Building a superpotential for a linear potential with an exponential centre, one function at a time

In the continuum in three dimensions, H = −∇² + V(r) (ħ = 1, mass ½), with V(r) = r + 8e^(−r). Bound the lowest level E with ℓ = 0 and with ℓ = 1 by factorizing H. Errors are relative to the kinetic energy.

Bounds are rounded outwards (lower ones down, upper ones up). Errors come from the printed numbers, unless stated otherwise.

For ℓ = 0 and any φ(r), let A = d/dr − 1/r + φ. On reduced radial functions H = A†A + L, where L = V + φ′ + 2φ/r − φ², so E ≥ inf L (Barta), as A†A ≥ 0. If the solution of Au = 0 has a finite norm and energy, it gives the upper bound ⟨L⟩. Maximizing inf L is a convex problem. Of 32 candidate terms, each step adds the one that does best and can be rounded and proved in interval arithmetic, with near ties going to the shorter formula. A few of the others, picked by rank, are compared with it, using unrounded and uncertified optima. The tables give each step's bounds, L at a few radii, and the time to round and prove the lower bound. Errors are measured from the middle of the node count's interval.

1. Alone, r/√(100 + r²) leaves an error of 77%. Using r/(100 + r²) instead would make it about the same, and using r e^(−0.01r²) instead would make it about the same. With φ = 2.5r/√(100 + r²), L = r + 7.5/√(100 + r²) − 6.25r²/(100 + r²) + 8e^(−r) − 2.5r²/(100 + r²)^(3/2) ≥ 3.501, tightest at r ≈ 2.4. Here u = r exp(−2.5√(100 + r²)).
2. Adding r e^(−0.25r²) removes 78% of the error. That gain would be 88% as large with r/√(0.25 + r²), under 1% with 1/(5 + r) and under 1% with 1/r. With φ = 3.1r/√(100 + r²) − 0.4r e^(−0.25r²), L = r + 9.3/√(100 + r²) − 9.61r²/(100 + r²) + 8e^(−r) − 3.1r²/(100 + r²)^(3/2) − 1.2e^(−0.25r²) + 0.2r²e^(−0.25r²) + 2.48r²e^(−0.25r²)/√(100 + r²) − 0.16r²e^(−0.5r²) ≥ 3.726, tightest at r ≈ 1.8 and 3.5. Here u = r exp(−3.1√(100 + r²) − 0.8e^(−0.25r²)).
3. Adding r e^(−2r) removes 54% of the error. That gain would be 99% as large with r/(0.25 + r²), under 1% with e^(−2r) and under 1% with a constant. With φ = 3r/√(100 + r²) − 0.375r e^(−0.25r²) − 1.3r e^(−2r), φ′ = 300/(100 + r²)^(3/2) + 0.1875(r² − 2)e^(−0.25r²) + 1.3(2r − 1)e^(−2r) and L ≥ 3.76, tightest at r ≈ 1.7 and 3.3.
4. Adding r/√(0.25 + r²) removes 41% of the error. That gain would be 81% as large with e^(−2r). With φ = 4.2r/√(100 + r²) − 0.17r e^(−0.25r²) − 0.83r e^(−2r) − 0.409r/√(0.25 + r²), φ′ = 420/(100 + r²)^(3/2) + 0.085(r² − 2)e^(−0.25r²) + 0.83(2r − 1)e^(−2r) − 0.818/(1 + 4r²)^(3/2) and L ≥ 3.772, tightest at r ≈ 2.0 and 3.8.
5. Adding r/√(4 + r²) removes 88% of the error. That gain would be 98% as large with r/(25 + r²). With φ = 2.9r/√(100 + r²) + 0.12r e^(−0.25r²) + 5.26r e^(−2r) − 3.381r/√(0.25 + r²) + 3.7977r/√(4 + r²), φ′ = 290/(100 + r²)^(3/2) + 0.06(2 − r²)e^(−0.25r²) + 5.26(1 − 2r)e^(−2r) − 6.762/(1 + 4r²)^(3/2) + 15.1908/(4 + r²)^(3/2) and L ≥ 3.7869, tightest at r ≈ 1.6 and 2.7.

A validated node count gives 3.7890077 < E < 3.7890078, with a kinetic energy near 0.375.
step | lower | error | upper | error | L(0.6) | L(1.6) | L(2.4) | L(3.4) | L(5) | time
1 | 3.501 | 77% | 3.867 | 21% | 5.716 | 3.794 | 3.501 | 3.705 | 4.430 | 20 ms
2 | 3.726 | 17% | 3.7984 | 2.5% | 4.886 | 3.740 | 3.756 | 3.728 | 3.926 | 40 ms
3 | 3.76 | 7.7% | 3.7902 | 0.32% | 4.148 | 3.762 | 3.781 | 3.761 | 4.023 | 60 ms
4 | 3.772 | 4.5% | 3.78946 | 0.12% | 4.003 | 3.786 | 3.778 | 3.776 | 3.786 | 0.1 s
5 | 3.7869 | 0.56% | 3.789040 | 0.0086% | 3.7931 | 3.7871 | 3.7873 | 3.7879 | 3.7968 | 0.2 s

Refitting without one term multiplies the final unrounded error by 9.7 (r/√(100 + r²)), 2.2 (r e^(−0.25r²)), 5.3 (r e^(−2r)), 13 (r/√(0.25 + r²)) and 8.1 (r/√(4 + r²)). At step 5 the dual optimum (uncertified), the lowest-energy distribution that these terms can't rule out, puts probabilities 0.02, 0.34, 0.51 and 0.13 at r ≈ 0.517, 1.59, 2.73 and 4.12. Its ⟨r⟩ ≈ 2.48 and ⟨V⟩ ≈ 3.41 compare with the true 2.48 and 3.41.

For ℓ = 1, L = V + φ′ + 4φ/r − φ².

1. Alone, r/√(100 + r²) leaves an error of 22%. Using r/(100 + r²) instead would make it 1.2 times as large, and using r e^(−0.01r²) instead would make it 1.2 times as large. With φ = 3r/√(100 + r²), L = r + 15/√(100 + r²) − 9r²/(100 + r²) + 8e^(−r) − 3r²/(100 + r²)^(3/2) ≥ 4.054, tightest at r ≈ 2.7. Here u = r² exp(−3√(100 + r²)).
2. Adding r e^(−r) removes 98% of the error. That gain would be 92% as large with r/(1 + r²). With φ = 3.474r/√(100 + r²) − 0.954r e^(−r), L = r + 17.37/√(100 + r²) − 12.068676r²/(100 + r²) + 3.23e^(−r) + 0.954r e^(−r) − 3.474r²/(100 + r²)^(3/2) + 6.628392r²e^(−r)/√(100 + r²) − 0.910116r²e^(−2r) ≥ 4.2062, tightest at r ≈ 1.9 and 3.5. Here u = r² exp(−3.474√(100 + r²) − 0.954e^(−r) − 0.954r e^(−r)).
3. Adding r e^(−0.25r²) removes 71% of the error. That gain would be 74% as large with r/(1 + r²). With φ = 3.5r/√(100 + r²) − 1.09r e^(−r) + 0.0396r e^(−0.25r²), φ′ = 350/(100 + r²)^(3/2) + 1.09(r − 1)e^(−r) + 0.0198(2 − r²)e^(−0.25r²) and L ≥ 4.20854, tightest at r ≈ 3.4.

A validated node count gives 4.20950674 < E < 4.20950675, with a kinetic energy near 0.716.
step | lower | error | upper | error | L(1) | L(2) | L(2.8) | L(3.7) | L(5) | time
1 | 4.054 | 22% | 4.229 | 2.7% | 5.344 | 4.196 | 4.056 | 4.187 | 4.542 | 20 ms
2 | 4.2062 | 0.46% | 4.209535 | 0.0039% | 4.2641 | 4.2065 | 4.2077 | 4.2065 | 4.2305 | 50 ms
3 | 4.20854 | 0.14% | 4.2095112 | 0.00062% | 4.21525 | 4.20983 | 4.20871 | 4.20859 | 4.21841 | 90 ms

At step 3 the dual optimum (uncertified), the lowest-energy distribution that these terms can't rule out, puts probabilities 0.17 and 0.83 at r ≈ 1.38 and 3.18. Its ⟨r⟩ ≈ 2.87 and ⟨V⟩ ≈ 3.49 compare with the true 2.86 and 3.49.

These factorizations alone put the excitation energy between 0.4195 and 0.4227.